A moment bootstrap for the Hubbard model on the CdSO₄ net at n = 1/4

Spin-½ electrons move on an infinite three-dimensional lattice with sites A and B in each cell. Each cell's bonds, with the far end's cell offset in brackets, are of two types:
  α: A–B, B–A(0,0,1)
  β: A–A(1,0,0), B–B(0,1,0)
Each site has four bonds.

  H = −Σ_bonds t T_ij + Σ_sites U d_i,

with T_ij = Σ_σ (c†_iσ c_jσ + h.c.), n_i = n_i↑ + n_i↓ and d_i = n_i↑ n_i↓. Here t = 1 and U = 4. There are n = 1/4 electrons per site, or 1/2 per cell, and e is the ground-state energy per site. Which families of operators raise the lower bound on e most?

Bounds on e are rounded outwards (lower ones down, upper ones up), and a tiny safety margin can shift even round values. Gaps and percentages come from the rounded bounds.

For any operators O_a, the matrix ⟨O_a† O_b⟩ is positive semidefinite. The expectation values (moments) of a ground state averaged over the symmetries of H obey this. So the least energy of all symmetric moments that do, and that have the given density, is a lower bound, which a sum of squares certifies. Sites are named by position, so B100 is site B of cell (1,0,0). The equation of motion
  [c↑(A101), H] = −[c↑(A001) + c↑(B100) + c↑(B101) + c↑(A201)] + 4 n↓(A101) c↑(A101)
suggests which O to try.

Positive density matrices on single bonds, kept throughout, give e ≥ −1.00001. At that optimum the amplitudes g = ⟨c†_i↑ c_j↑⟩ around a site have Σg² = 4 × 0.125² ≈ 0.063, within Pauli's limit ⟨n↑⟩(1 − ⟨n↑⟩) = 0.125 × 0.875 ≈ 0.109. Operators are taken from windows: those of radius 0 to 2, counted in bonds, around the sites A000 B000 A001 hold 3, 11 and 33 sites. Taking as O every c_i and c†_i in the largest window gives −0.79616. That optimum has Σg² = 2 × 0.098² + 2 × 0.101² ≈ 0.040. The site is empty, spin up, spin down or doubly occupied with probabilities 0.750, 0.125, 0.125 and 0, for which Cauchy–Schwarz allows 0.125(√0.750 + √0)² ≈ 0.094. Adding b_iσ = (2n_i,−σ − 1)c_iσ gives −0.77626. With windows of radius 0, 1 and 2 this bound is −1.00001, −0.90494 and −0.77626.

Upper bounds come from trial states. Uncorrelated sites, filled at random so as to minimize just the on-site terms, have energy 0. A Hartree–Fock state with no appreciable local spins and about equal densities on all sites gives e ≤ −0.67665. Separate rods holding 3/4 of the bonds, in matrix-product states of bond dimension 50, give e ≤ −0.58274. A gap is the distance from a lower bound to −0.67665, relative to the energy 0.67665 gained over the uncorrelated sites.

Each round now tries every remaining family and keeps the best. One-site operators fill the window of radius 2, and the others that of radius 1, which has 10 bonds. Here a pair i, j is a bond; a triple i, j, k is any three connected sites; ñ_i = n_i − 1; S is the spin. Adjoints and all spin components are included. The 4-site ρ is the density matrix of the sites A000 B000 A010 B010. A ground state also has ⟨[H, O]⟩ = 0, which is tried for number-conserving O of low degree whose equation needs no new moments. Trials above a size limit were skipped. Each entry is the rise of the rounded lower bound, in percent of the distance 0.09961 from −0.77626 to the upper bound, and 0 stands for anything under 0.05.
family | new moments at first | round 1 | round 2 | round 3 | round 4 | round 5 | round 6
{n_i, n_i², S_i, c†_i c_j} | 284 | 0 | 0 | 0 | 0 | 0 | 0
{c_i c_i, c_i c_j} | 87 | 0 | 0 | 0 | 0 | 0 | 0
ñ_i c_j | 154 | 5.2 | 1.7 | kept | kept | kept | kept
S_i c_j | 176 | 9.9 | kept | kept | kept | kept | kept
c†_i c_j c_j | 153 | 0.1 | 0.6 | 0.7 | kept | kept | kept
S_i S_j | 27 | 0 | 0 | 0 | 0 | 0 | 0
{c†_i b_j, b†_i b_j} | 221 | 0 | 0 | 0 | 0 | 0 | 0
S_i b_j | 176 | 6.2 | 0.8 | 0.2 | 0.2 | 0.1 | 0.1
c†_i c_j c_k | 1360 | 1.3 | not tried | not tried | not tried | not tried | not tried
c_i c_j c_k | 167 | 0 | 0 | 0 | 0 | 0 | 0
4-site ρ | 483 | 0.1 | 0.5 | 0.3 | 0.2 | 0.1 | kept
⟨[H, O]⟩ = 0 | 0 | 0 | 0.1 | 0.1 | 0.3 | kept | kept
Once S_i c_j is in, the gain from c†_i c_j c_j grows from 0.1% to 0.6%. Most of what S_i b_j offered in round 1 is also supplied by S_i c_j. Most of what ñ_i c_j offered in round 1 is also supplied by S_i c_j.

In the ladder each row adds to those above it. The last columns are some uncertified means at one optimum. Sums and limits use their unrounded values.
added | moments | largest matrix | seconds for this solve alone | lower bound | gap | d_i | T_ij on α | T_ij on β | S_i·S_j on α | S_i·S_j on β | Σg² | its Cauchy–Schwarz limit
bonds only | 18 | 4 | <0.1 | −1.00001 | 48% | 0.000 | 0.500 | 0.500 | 0.000 | 0.000 | 0.063 | 0.094
c_i | 55 | 33 | <0.1 | −0.79616 | 18% | 0.000 | 0.393 | 0.403 | −0.009 | −0.008 | 0.040 | 0.094
b_i | 138 | 66 | 0.2 | −0.77626 | 15% | 0.001 | 0.385 | 0.394 | −0.010 | −0.041 | 0.038 | 0.099
S_i c_j | 314 | 86 | 0.5 | −0.76637 | 13% | 0.003 | 0.379 | 0.400 | −0.005 | −0.004 | 0.038 | 0.104
ñ_i c_j | 503 | 106 | 1 | −0.76469 | 13% | 0.004 | 0.380 | 0.400 | −0.007 | −0.006 | 0.038 | 0.105
c†_i c_j c_j | 726 | 126 | 2 | −0.76403 | 13% | 0.004 | 0.380 | 0.399 | −0.007 | −0.005 | 0.038 | 0.105
⟨[H, O]⟩ = 0 | 726 | 126 | 2 | −0.76370 | 13% | 0.004 | 0.380 | 0.400 | −0.006 | −0.005 | 0.038 | 0.105
4-site ρ | 1159 | 126 | 4 | −0.76357 | 13% | 0.004 | 0.380 | 0.400 | −0.007 | −0.007 | 0.038 | 0.105
S_i b_j | 1453 | 146 | 9 | −0.76346 | 13% | 0.004 | 0.380 | 0.400 | −0.007 | −0.007 | 0.038 | 0.105

From the bound −0.76346 after round 6, leaving out c_i costs 0.07431; b_i costs 0.00653; S_i c_j costs 0.00277; ñ_i c_j costs 0.00093; c†_i c_j c_j costs 0.00066; ⟨[H, O]⟩ = 0 costs 0.00024; 4-site ρ costs 0.00013; S_i b_j costs 0.00011.

The gap 0.08681 of the best bound splits among the terms of H by the difference of their uncertified means:
term | coefficient per site | mean in the bound | in the best trial state | part of the gap
d_i | 4 | 0.0041 | 0.0156 | 0.046
T_ij on α bonds | −1 | 0.3799 | 0.3818 | −0.002
T_ij on β bonds | −1 | 0.4001 | 0.3574 | 0.043

Result: −0.76346 ≤ e ≤ −0.67665, a gap of 13%.